One electron on the bare nuclei of C₄H₈O (SMILES C=CCCO)

The 13 nuclei of C₄H₈O are fixed by this idealized Z-matrix, in bohr and degrees:
C1
C2 C1 2.55
C3 C2 2.85 C1 124
C4 C3 2.9 C2 113 C1 110
O5 C4 2.7 C3 111 C2 70
H6 C1 2.05 C2 122 C3 0
H7 C1 2.05 C2 121 C3 180
H8 C2 2.05 C1 119 H6 180
H9 C3 2.05 C2 110 C1 −10
H10 C3 2.05 C2 108 C1 −125
H11 C4 2.05 C3 110 C2 −175
H12 C4 2.05 C3 112 C2 −55
H13 O5 1.85 C4 107 C3 −70
One nonrelativistic electron in ℝ³ has H = −½Δ − Σ Zᵢ/rᵢ in atomic units. We enclose the deepest levels of this ion, C₄H₈O³⁹⁺.

Bounds are rounded outwards (lower ones down, upper ones up). Percentages come from the printed numbers.

Near a nucleus Z, the other 12 attract by Φ + U₁ + U₂ + …, where the multipole Uₗ has the angular mean square (Mₗrˡ)²/(2l+1), so M₁ is the field. Its 1s level should be near e = −Z²/2 − Φ. Distances are shown rounded, but all sums use them unrounded.
C1: Φ = 6/2.55 + 6/4.77 + 6/6.69 + 8/8.08 + 2×1/2.05 + 1/3.97 + 1/4.99 + 1/6.09 + 1/8.34 + 1/6.54 + 1/7.41 ≈ 7.498, so e ≈ −25.498. The fields, 0.92 from C2, 0.26 from C3, 0.24 from H6, 0.24 from H7 and 8 more, combine to M₁ = 1.30; M₂ = 0.451 and M₃ = 0.212.
C2: Φ = 6/2.55 + 6/2.85 + 6/4.79 + 8/5.79 + 1/4.03 + 1/4.01 + 1/2.05 + 1/4.04 + 1/3.99 + 1/6.55 + 1/5.26 + 1/5.23 ≈ 9.108, so e ≈ −27.108. The fields, 0.92 from C1, 0.74 from C3, 0.26 from C4, 0.24 from O5 and 8 more, combine to M₁ = 0.777; M₂ = 0.497 and M₃ = 0.237.
C3: Φ = 6/4.77 + 6/2.85 + 6/2.9 + 8/4.62 + 1/5.27 + 1/6.63 + 1/4.20 + 2×1/2.05 + 1/4.08 + 1/4.13 + 1/5.05 ≈ 9.404, so e ≈ −27.404. The fields, 0.74 from C2, 0.71 from C4, 0.38 from O5, 0.26 from C1 and 8 more, combine to M₁ = 0.976; M₂ = 0.239 and M₃ = 0.229.
C4: Φ = 6/6.69 + 6/4.79 + 6/2.9 + 8/2.7 + 1/7.16 + 1/8.39 + 1/5.59 + 1/4.02 + 1/4.14 + 2×1/2.05 + 1/3.69 ≈ 9.355, so e ≈ −27.355. The fields, 1.1 from O5, 0.71 from C3, 0.26 from C2, 0.24 from H11 and 8 more, combine to M₁ = 1.12; M₂ = 0.293 and M₃ = 0.272.
O5: Φ = 6/8.08 + 6/5.79 + 6/4.62 + 6/2.7 + 1/9.08 + 1/9.42 + 1/5.60 + 1/6.32 + 1/5.07 + 1/3.77 + 1/3.94 + 1/1.85 ≈ 7.111, so e ≈ −39.111. The fields, 0.82 from C4, 0.29 from H13, 0.28 from C3, 0.18 from C2 and 8 more, combine to M₁ = 1.45; M₂ = 0.332 and M₃ = 0.166.

Cutting space into disjoint balls and their exterior, with Neumann conditions, lowers every level. For a nucleus alone in a ball of radius d, the slopes of hydrogen's regular s and p solutions at Zd give floors, in units of Z²: O (d = 1.1) has its first two levels above −0.501×64 and −0.151×64; C (d = 0.9) has its first two levels above −0.504×36 and −0.183×36; H (d = 0.6) has no level under −2.557. In O5's ball the others attract by at most Σ Z/(distance − 1.1) ≈ 6/6.98 + 6/4.69 + 6/3.52 + 6/1.6 + 1/7.98 + 1/8.32 + 1/4.50 + 1/5.22 + 1/3.97 + 1/2.67 + 1/2.84 + 1/0.75, which rounds up to 10.6. The exterior's potential is harmonic, so it is lowest on some ball's surface. For each ball, here are that attraction, the floors under its first two levels, and the floor under the potential on its surface.
ball | others | first | second | surface
C1 | 10.4 | −28.6 | −17.0 | −17.1
C2 | 12.7 | −30.9 | −19.3 | −19.4
C3 | 13.1 | −31.3 | −19.7 | −19.8
C4 | 13.3 | −31.5 | −19.9 | −20.0
O5 | 10.6 | −42.7 | −20.3 | −17.9
H13 (the worst H) | 13.3 | −15.9 | – | −15.0
So at most 5 levels lie under ρ = −20.3, set by O5's second level, and the ground energy is at least −42.7, against −800 for the united atom.

With that count, Temple's lower bound lies about σ²/(−20.3 − e) under the energy of a trial function with variance σ². A plain 1s has σ² ≈ M₁²/Z² + 9M₂²/2Z⁴ + 45M₃²/Z⁶. The factor 1 + Σ Uₗ(1/(lZ²) + r/((l+1)Z)), over l ≤ L, cancels those multipoles and gains about 9M₁²/4Z⁴ + 15M₂²/2Z⁶ + 525M₃²/8Z⁸.
C1: σ² ≈ 1.30²/36 + 0.451²/288 + 0.212²/1037 ≈ 0.048, and with every remainder bounded it is at most 0.049, costing 0.049/5.20 = 0.0094. Polarizing gains 0.0029 + 3.3×10⁻⁵ + 1.8×10⁻⁶, and leaves σ² ≤ 0.0012, 0.00017, 0.00010 for L = 1, 2, 3.
C2: σ² ≈ 0.777²/36 + 0.497²/288 + 0.237²/1037 ≈ 0.018, and with every remainder bounded it is at most 0.018, costing 0.018/6.81 = 0.0026. Polarizing gains 0.0010 + 4.0×10⁻⁵ + 2.2×10⁻⁶, and leaves σ² ≤ 0.00097, 8.8×10⁻⁵, 1.8×10⁻⁵ for L = 1, 2, 3.
C3: σ² ≈ 0.976²/36 + 0.239²/288 + 0.229²/1037 ≈ 0.027, and with every remainder bounded it is at most 0.027, costing 0.027/7.10 = 0.0038. Polarizing gains 0.0017 + 9.2×10⁻⁶ + 2.0×10⁻⁶, and leaves σ² ≤ 0.00031, 9.7×10⁻⁵, 3.3×10⁻⁵ for L = 1, 2, 3.
C4: σ² ≈ 1.12²/36 + 0.293²/288 + 0.272²/1037 ≈ 0.035, and with every remainder bounded it is at most 0.036, costing 0.036/7.06 = 0.0051. Polarizing gains 0.0022 + 1.4×10⁻⁵ + 2.9×10⁻⁶, and leaves σ² ≤ 0.00047, 0.00015, 5.4×10⁻⁵ for L = 1, 2, 3.
O5: σ² ≈ 1.45²/64 + 0.332²/910 + 0.166²/5825 ≈ 0.033, and with every remainder bounded it is at most 0.034, costing 0.034/18.8 = 0.0018. Polarizing gains 0.0012 + 3.2×10⁻⁶ + 1.1×10⁻⁷, and leaves σ² ≤ 0.00018, 1.7×10⁻⁵, 1.1×10⁻⁵ for L = 1, 2, 3.

Lehmann's method treats the 5 functions together: if (H−λ)(H−ρ) is negative on the span of m of them, m levels lie between λ and ρ. Terms between sites are bounded by Cauchy–Schwarz. This and Ritz's upper bounds take 0.7 s of interval arithmetic. The table has each level's enclosure without polarization, its widths before rounding as L grows, and the best enclosure.
level | near | L=0 | widths at L=1, 2, 3 | best | width/Φ
1 | O5 | [−39.1125, −39.1107] | 9×10⁻⁶, 8×10⁻⁷, 5×10⁻⁷ | [−39.1118852, −39.1118846] | 8×10⁻⁶%
2 | C3 | [−27.4082, −27.4043] | 5×10⁻⁵, 2×10⁻⁵, 8×10⁻⁶ | [−27.405985, −27.405975] | 0.0001%
3 | C4 | [−27.3600, −27.3548] | 7×10⁻⁵, 2×10⁻⁵, 1×10⁻⁵ | [−27.35708, −27.35706] | 0.0002%
4 | C2 | [−27.1111, −27.1084] | 0.0001, 1×10⁻⁵, 4×10⁻⁶ | [−27.109495, −27.109490] | 5×10⁻⁵%
5 | C1 | [−25.5073, −25.4979] | 0.0002, 3×10⁻⁵, 2×10⁻⁵ | [−25.50098, −25.50095] | 0.0004%

The C levels spread over at least 1.90, from C3 up to C1. To more digits C1's e is in [−25.4979654, −25.4979653], so level 5 lies between 0.00298 and 0.00302 below it. The balls' −42.7 was 9.2% too low.